A rational local energy for a sum of exponentials

(a) A particle in three dimensions has H = −∇² + V with V = −4e^(−r) − 10e^(−3r) (ħ²/2m = 1). E₀ is its lowest energy. Bound E₀ by Barta's inequality, with a polynomial factor in the positive function, and by a trial state.
(b) As in (a), with V = −4e^(−r) − 16e^(−3r).

Bounds are rounded outwards (lower ones down, upper ones up). Gaps and percentages come from the rounded numbers as printed.

(a) The ground state has no node, so work among s states. On u = rψ, with u(0) = 0, H acts as −u″ + Vu. Put z = 1 − e^(−r) ∈ (0, 1), so that z′ = 1 − z and V = −14 + 34z − 30z² + 10z³.

If u > 0 and U = Hu/u, the energy of any gu is ∫u²(g′² + Ug²), so E₀ ≥ inf U.

Take u = φ = z e^(−r). Then
  u′/φ = 1/z − 2
  u″/φ = 4 − 3/z
  U = 3/z − 18 + 34z − 30z² + 10z³
  z(U + 4/3) = 3 − 50z/3 + 34z² − 30z³ + 10z⁴ = (z − 1/2)²[10(z − 1)² + 4/3] + (1/6)(1 − z)² ≥ 0
so E₀ ≥ −4/3 > −1.3334.

Take u = (1 + 2z/3)φ with φ = z e^(−r). Then
  u′/φ = 1/z − 2/3 − 2z
  u″/φ = −5/(3z) − 8/3 + 6z
  U = (5/(3z) − 34/3 + 56z/3 − 22z²/3 − 10z³ + 20z⁴/3)/(1 + 2z/3)
  z(3 + 2z)(U + 17/16) = 5 − 493z/16 + 465z²/8 − 22z³ − 30z⁴ + 20z⁵ = (z − 2/5)²[(1 − z)[(1 − z)(26 + 20z) + 22/5] + 169/200] + 1/1250 + 3z/400 ≥ 0
so E₀ ≥ −17/16 = −1.0625.

Take u = (1 + 4z/3 − 4z²/5)φ with φ = z e^(−13r/15). Then
  u′/φ = 1/z + 4/5 − 56z/9 + 232z²/75
  u″/φ = −1/(15z) − 3136/225 + 18304z/675 − 13456z²/1125
  U = (1/(15z) − 14/225 − 7954z/675 + 43306z²/1125 − 286z³/5 + 112z⁴/3 − 8z⁵)/(1 + 4z/3 − 4z²/5)
  z(15 + 20z − 12z²)(U + 179/200) = 1 + 1499z/120 − 14297z²/90 + 85001z³/150 − 858z⁴ + 560z⁵ − 120z⁶ = (z − 1/3)²[(z − 4/5)²[z(288 − 120z) + 194/15] + (461/2250 − 29z/450)] + (233/4050 − 439z/16200) ≥ 0
so E₀ ≥ −179/200 = −0.895.

Upper bound. The mean energy of any trial state is at least E₀. The state u = z e^(−ar) has ⟨zⁿ⁺¹⟩/⟨zⁿ⟩ = (n + 3)/(2a + n + 3), and kinetic energy a(a + 1). So ⟨H⟩ = a(a + 1) − 14 + 102/(2a + 3) − 180/((a + 2)(2a + 3)) + 300/((a + 2)(2a + 3)(2a + 5)), which has a minimum near a = 0.744, and a = 2/3 gives E₀ ≤ 10/9 − 14 + 306/13 − 405/26 + 2025/494 = −1841/2223 < −0.8281.

A more flexible state does better. Take u = (1 + z)φ with φ = z e^(−r), so that u′/φ = 1/z − 3z. Averaging over the normalized φ², ⟨zⁿ⁺¹⟩/⟨zⁿ⟩ = (n + 3)/(n + 5), so ⟨1/z²⟩ = 6, ⟨z⟩ = 3/5, ⟨z²⟩ = 2/5, ⟨z³⟩ = 2/7, ⟨z⁴⟩ = 3/14 and ⟨z⁵⟩ = 1/6. Then
  norm = ⟨1 + 2z + z²⟩ = 1 + 6/5 + 2/5 = 13/5
  kinetic = ⟨1/z² − 6 + 9z²⟩ = 6 − 6 + 18/5 = 18/5
  potential = ⟨−14 + 6z + 24z² − 16z³ − 10z⁴ + 10z⁵⟩ = −14 + 18/5 + 48/5 − 32/7 − 15/7 + 5/3 = −614/105
and E₀ ≤ (18/5 − 614/105)/(13/5) = −236/273 < −0.8644.

So −0.8950 ≤ E₀ ≤ −0.8644, a gap of 3.5% of the binding energy. Numerically (uncertified) E₀ ≈ −0.86623. On the same scale the lower bounds −1.3334, −1.0625 and −0.8950 miss it by 54%, 23% and 3.3%, and the upper bounds −0.8281 and −0.8644 by 4.4% and 0.21%.

(b) Put z = 1 − e^(−r) ∈ (0, 1), so that z′ = 1 − z and V = −20 + 52z − 48z² + 16z³.

Take u = φ = z e^(−3r/2). Then
  u′/φ = 1/z − 5/2
  u″/φ = 25/4 − 4/z
  U = 4/z − 105/4 + 52z − 48z² + 16z³
  z(U + 9/4) = 4 − 24z + 52z² − 48z³ + 16z⁴ = 16(1 − z)²(z − 1/2)² ≥ 0
so E₀ ≥ −9/4 = −2.25.

Take u = (1 + 6z/5)φ with φ = z e^(−7r/5). Then
  u′/φ = 1/z − 102z/25
  u″/φ = −7/(5z) − 204/25 + 1734z/125
  U = (7/(5z) − 296/25 + 1766z/125 + 72z²/5 − 208z³/5 + 96z⁴/5)/(1 + 6z/5)
  z(5 + 6z)(U + 49/25) = 7 − 247z/5 + 412z²/5 + 72z³ − 208z⁴ + 96z⁵ = (1 − z)[(z − 3/10)²[(1 − z)(208/5 + 96z) + 792/25] + 8(z − 26/125)² + 917/15625] ≥ 0
so E₀ ≥ −49/25 = −1.96.

Upper bound. The state u = z e^(−ar) has ⟨zⁿ⁺¹⟩/⟨zⁿ⟩ = (n + 3)/(2a + n + 3), and kinetic energy a(a + 1). So ⟨H⟩ = a(a + 1) − 20 + 156/(2a + 3) − 288/((a + 2)(2a + 3)) + 480/((a + 2)(2a + 3)(2a + 5)), which has a minimum near a = 1.02, and a = 1 gives E₀ ≤ 2 − 20 + 156/5 − 96/5 + 32/7 = −10/7 < −1.428.

A more flexible state does better. Take u = (1 + 2z)φ with φ = z e^(−3r/2), so that u′/φ = 1/z + 3/2 − 7z. Averaging over the normalized φ², ⟨zⁿ⁺¹⟩/⟨zⁿ⟩ = (n + 3)/(n + 6), so ⟨1/z²⟩ = 10, ⟨1/z⟩ = 5/2, ⟨z⟩ = 1/2, ⟨z²⟩ = 2/7, ⟨z³⟩ = 5/28, ⟨z⁴⟩ = 5/42 and ⟨z⁵⟩ = 1/12. Then
  norm = ⟨1 + 4z + 4z²⟩ = 1 + 2 + 8/7 = 29/7
  kinetic = ⟨1/z² + 3/z − 47/4 − 21z + 49z²⟩ = 10 + 15/2 − 47/4 − 21/2 + 14 = 37/4
  potential = ⟨−20 − 28z + 80z² + 32z³ − 128z⁴ + 64z⁵⟩ = −20 − 14 + 160/7 + 40/7 − 320/21 + 16/3 = −46/3
and E₀ ≤ (37/4 − 46/3)/(29/7) = −511/348 < −1.468.

So −1.960 ≤ E₀ ≤ −1.468, a gap of 33% of the binding energy. Numerically (uncertified) E₀ ≈ −1.4768. On the same scale the lower bounds −2.250 and −1.960 miss it by 52% and 33%, and the upper bounds −1.428 and −1.468 by 3.3% and 0.60%.